A one-dimensional complex A₃B with contact forces

The real line holds three bosons A of mass 4 and charge −1 and one particle B of mass 1 and charge 4. H = Σpᵢ²/2mᵢ + Σgᵢⱼδ(xᵢ − xⱼ) over six pairs (ħ = 1), with the charges' products g(AA) = 1 and g(AB) = −4. Is A₃B stable, and where is the bottom E of its spectrum?

Decimal bounds, including those on the margin of stability, are rounded outwards (lower ones down, upper ones up). Percentages come from the printed bounds.

A pair of reduced mass μ has the cusp exp(−κ|x|), with κ = −μg: κ(AA) = −1 × 2 = −2 and κ(AB) = 4 × 4/5 = 16/5. So AB is bound at −½ × 16/5 × 4 = −32/5.

Hall–Post: the internal kinetic energy is the sum of the pairs' relative ones with weights (mᵢ + mⱼ)/13, and each weight divides that pair's energy. Dropping the AA repulsion leaves E ≥ −3 × (32/5)/(5/13) = −1248/25 = −49.9200.

Barta: E is at least the least Hψ/ψ of any positive ψ. The product ψ of the six cusps cancels every δ, and decays in each gap at the rate a = Σκ of the pairs spanning it. With vᵢ = −∂ᵢ ln ψ/mᵢ, the two orderings up to reflection have
ordering | a | v | Hψ/ψ = −Σ½mv²
AAAB | −4/5, 12/5, 48/5 | 1/5, −4/5, −9/5, 48/5 | −2/25 − 32/25 − 162/25 − 1152/25 = −1348/25
AABA | −4/5, 12/5, −4/5 | 1/5, −4/5, 16/5, −1/5 | −2/25 − 32/25 − 128/25 − 2/25 = −164/25
The least value, in AAAB, proves E ≥ −1348/25 = −53.9200. The rate between A and A₂B is −4/5, so ψ is not normalizable and is no trial state.

The v need not be a gradient. Squaring ∂ᵢ + mᵢvᵢ proves E ≥ −max Σ½mv² whenever the separation speeds of two neighbours, before and after their exchange, add up to at least −2g: −2 for AA and 8 for AB. The optimum rounds to this, with v reversed and negated in mirror images.
ordering | v | Σ½mv²
AAAB | 0, −0.29, −1.29, 6.32 | 23.4676
AABA | −0.97, −1.97, 2.03, 2.42 | 23.41685
In AAAB, for instance, AA has 2 × (−0.29) = −0.58, AA has 2 × (−1) = −2 and AB has 7.61 + 0.39 = 8 with AABA. Hence E ≥ −23.4676.

For an upper bound, let the rate in a gap depend freely on the two groups that it separates: a = 3.9 for A–A₂B, 7.4 for B–A₃ and 6.5 for A₂–AB.
ordering | probability | v | Σ½mv² | contacts Σga
AAAB | 0.3451 | −0.975, −0.65, −0.225, 7.4 | 30.23 | 3.9 + 6.5 − 29.6 = −19.2
AABA | 0.6549 | −0.975, −0.65, 2.6, 0.975 | 8.028 | 3.9 − 26 − 15.6 = −37.7
The unrounded entries give E ≤ −15.6255, and sums of 3, 8 and 24 such functions, with identical particles told apart and then symmetrized, give −16.7667, −17.1286 and −17.2604 (1.1 s).

Against E ≤ −17.2604, relative gaps are 189% for Hall–Post, 212% for Barta and 36% for the unrounded v, whose bound is −23.4476 (7 ms). Dropping the AA repulsion lowers that to −27.497. Uncertified, the optimum's multipliers (and the trial state) give probability 0.394 (0.589) to AABA and 0.606 (0.411) to AAAB, while ⟨δ⟩ is 0.74 (1.78) for AA and 4.09 (3.32) for AB.

The same bound on the fragments gives thresholds of at least −14.8158 for A + A₂B, −32/5 for A₂ + AB and 0 for B + A₃. So A₃B is stable, by at least 2.4446, or about 14% of |E|.